A ground-state mean from energy bounds: the transverse-field Ising model on an infinite chain of period three

Each site has a spin ½ with Pauli matrices X, Y, Z, and a string is a product of these. H is the sum of h over all shifts of the site numbers by multiples of 3. Its ground-state energy is e₀ for each copy of h. Enclose ⟨O⟩ in any ground state that those shifts leave unchanged, for
  (a) h = 2Z₁Z₂ + 2Z₂Z₃ + 2Z₃Z₄ − X₁ − X₂ − X₃
    O = −Z₁Z₂ − Z₂Z₃ − Z₃Z₄
  (b) h = Z₁Z₂ + Z₂Z₃ − 2Z₃Z₄ − 3X₁ − X₂ − 3X₃
    O = −Z₁Z₂ − Z₂Z₃ + Z₃Z₄
  (c) h = Z₁Z₂ + 2Z₂Z₃ + Z₃Z₄ − 2X₁ − 3X₂ − 2X₃
    O = X₁ + X₂ + X₃

Bounds are rounded outwards (lower ones down, upper ones up). Percentages come from the rounded numbers as printed.

(a) For an upper bound, start from the uniform mixture with Z₁Z₂ = Z₂Z₃ = Z₃Z₄ = −1, repeated every three sites. With c = cos θ and s = sin θ, U = exp(iθG/2) has U†PU = cP + i·sPG if P anticommutes with G. Apply U, with all its repeats, in turn for
  G = Z₃Y₄, c₁ = 24/25, s₁ = 7/25
  G = Z₂Y₃, c₂ = 24/25, s₂ = 7/25
  G = Y₂Z₃, c₃ = 40/41, s₃ = 9/41
Only products of the fixed strings have nonzero means in the starting state, so ⟨Z₁Z₂⟩ = −c₁c₃ = −192/205, ⟨Z₂Z₃⟩ = −c₂c₃ = −192/205, ⟨Z₃Z₄⟩ = −c₁c₂ = −576/625, ⟨X₁⟩ = s₁ = 7/25, ⟨X₂⟩ = c₂s₃ = 216/1025, ⟨X₃⟩ = s₂c₃ = 56/205. This gives ⟨h⟩ = 2·(−192/205) + 2·(−192/205) + 2·(−576/625) − 7/25 − 216/1025 − 56/205 ≤ −6.3534.

From here on, consider only states that H's shifts leave unchanged, so that a string and its shifts have the same mean. If K = h + λO has ⟨K⟩ ≥ L in every such state, then in a ground state λ⟨O⟩ is at least L minus the trial energy.

For λ = 1, K = Z₁Z₂ + Z₂Z₃ + Z₃Z₄ − X₁ − X₂ − X₃. On any set of mutually anticommuting strings P, Σ⟨P⟩² ≤ 1, because the operator Σ⟨P⟩P has the mean Σ⟨P⟩² and squares to that same number. These inequalities can be added with weights. The weighted sets
  1 × {Z₁Z₂, X₁}
  1 × {Z₂Z₃, X₂}
  1 × {Z₃Z₄, X₃}
add up to ⟨Z₁Z₂⟩² + ⟨Z₂Z₃⟩² + ⟨Z₃Z₄⟩² + ⟨X₁⟩² + ⟨X₂⟩² + ⟨X₃⟩² ≤ 3. By Cauchy–Schwarz, with each squared coupling divided by its coefficient in that sum,
  ⟨K⟩² ≤ 3·(1 + 1 + 1 + 1 + 1 + 1) = 18,
so ⟨O⟩ ≥ (−√18 + 6.3534) ≥ 2.110.

For λ = −4, K = 6Z₁Z₂ + 6Z₂Z₃ + 6Z₃Z₄ − X₁ − X₂ − X₃. The weighted sets
  1 × {Z₁Z₂, X₁}
  1 × {Z₂Z₃, X₂}
  1 × {Z₃Z₄, X₃}
add up to ⟨Z₁Z₂⟩² + ⟨Z₂Z₃⟩² + ⟨Z₃Z₄⟩² + ⟨X₁⟩² + ⟨X₂⟩² + ⟨X₃⟩² ≤ 3. By Cauchy–Schwarz,
  ⟨K⟩² ≤ 3·(36 + 36 + 36 + 1 + 1 + 1) = 333,
so ⟨O⟩ ≤ (√333 − 6.3534)/4 ≤ 2.974.

Hence 2.110 ≤ ⟨O⟩ ≤ 2.974, which is 14% of [−3, 3]. Numerically (uncertified, on a ring of 12 sites) ⟨O⟩ ≈ 2.803.

(b) For an upper bound, start from the state with X₁ = X₂ = X₃ = 1, repeated every three sites. Apply U, with all its repeats, in turn for
  G = Z₃Y₄, c₁ = 24/25, s₁ = 7/25
  G = Z₁Y₂, c₂ = 24/25, s₂ = −7/25
  G = Y₂Z₃, c₃ = 24/25, s₃ = −7/25
Then ⟨Z₁Z₂⟩ = s₂c₃ = −168/625, ⟨Z₂Z₃⟩ = c₂s₃ = −168/625, ⟨Z₃Z₄⟩ = s₁ = 7/25, ⟨X₁⟩ = c₁c₂ = 576/625, ⟨X₂⟩ = c₂c₃ = 576/625, ⟨X₃⟩ = c₁c₃ = 576/625. This gives ⟨h⟩ = −168/625 − 168/625 − 2·(7/25) − 3·(576/625) − 576/625 − 3·(576/625) = −7.5488.

For λ = 1, K = −Z₃Z₄ − 3X₁ − X₂ − 3X₃. The weighted sets
  1 × {X₂}
  3 × {Z₃Z₄, X₃}
  3 × {Z₃Z₄, X₄}
add up to 6⟨Z₃Z₄⟩² + 3⟨X₁⟩² + ⟨X₂⟩² + 3⟨X₃⟩² ≤ 7. By Cauchy–Schwarz,
  ⟨K⟩² ≤ 7·(1/6 + 9/3 + 1 + 9/3) = 301/6,
so ⟨O⟩ ≥ (−√(301/6) + 7.5488) ≥ 0.465.

For λ = −3/2, K = (5/2)Z₁Z₂ + (5/2)Z₂Z₃ − (7/2)Z₃Z₄ − 3X₁ − X₂ − 3X₃. The weighted sets
  2 × {Z₁Z₂, X₁}
  1 × {Z₂Z₃, X₂}
  1 × {Z₂Z₃, X₃}
  2 × {Z₃Z₄, X₃}
  1 × {Z₃Z₄, X₄}
add up to 2⟨Z₁Z₂⟩² + 2⟨Z₂Z₃⟩² + 3⟨Z₃Z₄⟩² + 3⟨X₁⟩² + ⟨X₂⟩² + 3⟨X₃⟩² ≤ 7. By Cauchy–Schwarz,
  ⟨K⟩² ≤ 7·((25/4)/2 + (25/4)/2 + (49/4)/3 + 9/3 + 1 + 9/3) = 364/3,
so ⟨O⟩ ≤ (√(364/3) − 7.5488)/(3/2) ≤ 2.311.

Hence 0.465 ≤ ⟨O⟩ ≤ 2.311, which is 31% of [−3, 3]. Numerically ⟨O⟩ ≈ 0.893.

(c) For an upper bound, start from the state with X₁ = X₂ = X₃ = 1, repeated every three sites. Apply U, with all its repeats, in turn for
  G = Y₂Z₃, c₁ = 12/13, s₁ = −5/13
  G = Z₃Y₄, c₂ = 24/25, s₂ = −7/25
  G = Y₁Z₂, c₃ = 40/41, s₃ = −9/41
Then ⟨Z₁Z₂⟩ = c₂s₃ = −216/1025, ⟨Z₂Z₃⟩ = s₁ = −5/13, ⟨Z₃Z₄⟩ = s₂c₃ = −56/205, ⟨X₁⟩ = c₂c₃ = 192/205, ⟨X₂⟩ = c₁c₃ = 480/533, ⟨X₃⟩ = c₁c₂ = 288/325. This gives ⟨h⟩ = −216/1025 + 2·(−5/13) − 56/205 − 2·(192/205) − 3·(480/533) − 2·(288/325) ≤ −7.6003.

For λ = 1, K = Z₁Z₂ + 2Z₂Z₃ + Z₃Z₄ − X₁ − 2X₂ − X₃. The weighted sets
  1 × {Z₁Z₂, X₁}
  2 × {Z₂Z₃, X₂}
  1 × {Z₃Z₄, X₃}
add up to ⟨Z₁Z₂⟩² + 2⟨Z₂Z₃⟩² + ⟨Z₃Z₄⟩² + ⟨X₁⟩² + 2⟨X₂⟩² + ⟨X₃⟩² ≤ 4. By Cauchy–Schwarz,
  ⟨K⟩² ≤ 4·(1 + 4/2 + 1 + 1 + 4/2 + 1) = 32,
so ⟨O⟩ ≥ (−√32 + 7.6003) ≥ 1.943.

For λ = −4, K = Z₁Z₂ + 2Z₂Z₃ + Z₃Z₄ − 6X₁ − 7X₂ − 6X₃. The weighted sets
  4 × {Z₁Z₂, X₁}
  6 × {Z₂Z₃, X₂}
  2 × {Z₂Z₃, X₃}
  3 × {Z₃Z₄, X₃}
  1 × {Z₃Z₄, X₄}
add up to 4⟨Z₁Z₂⟩² + 8⟨Z₂Z₃⟩² + 4⟨Z₃Z₄⟩² + 5⟨X₁⟩² + 6⟨X₂⟩² + 5⟨X₃⟩² ≤ 16. By Cauchy–Schwarz,
  ⟨K⟩² ≤ 16·(1/4 + 4/8 + 1/4 + 36/5 + 49/6 + 36/5) = 5656/15,
so ⟨O⟩ ≤ (√(5656/15) − 7.6003)/4 ≤ 2.955.

Hence 1.943 ≤ ⟨O⟩ ≤ 2.955, which is 17% of [−3, 3]. Numerically ⟨O⟩ ≈ 2.728.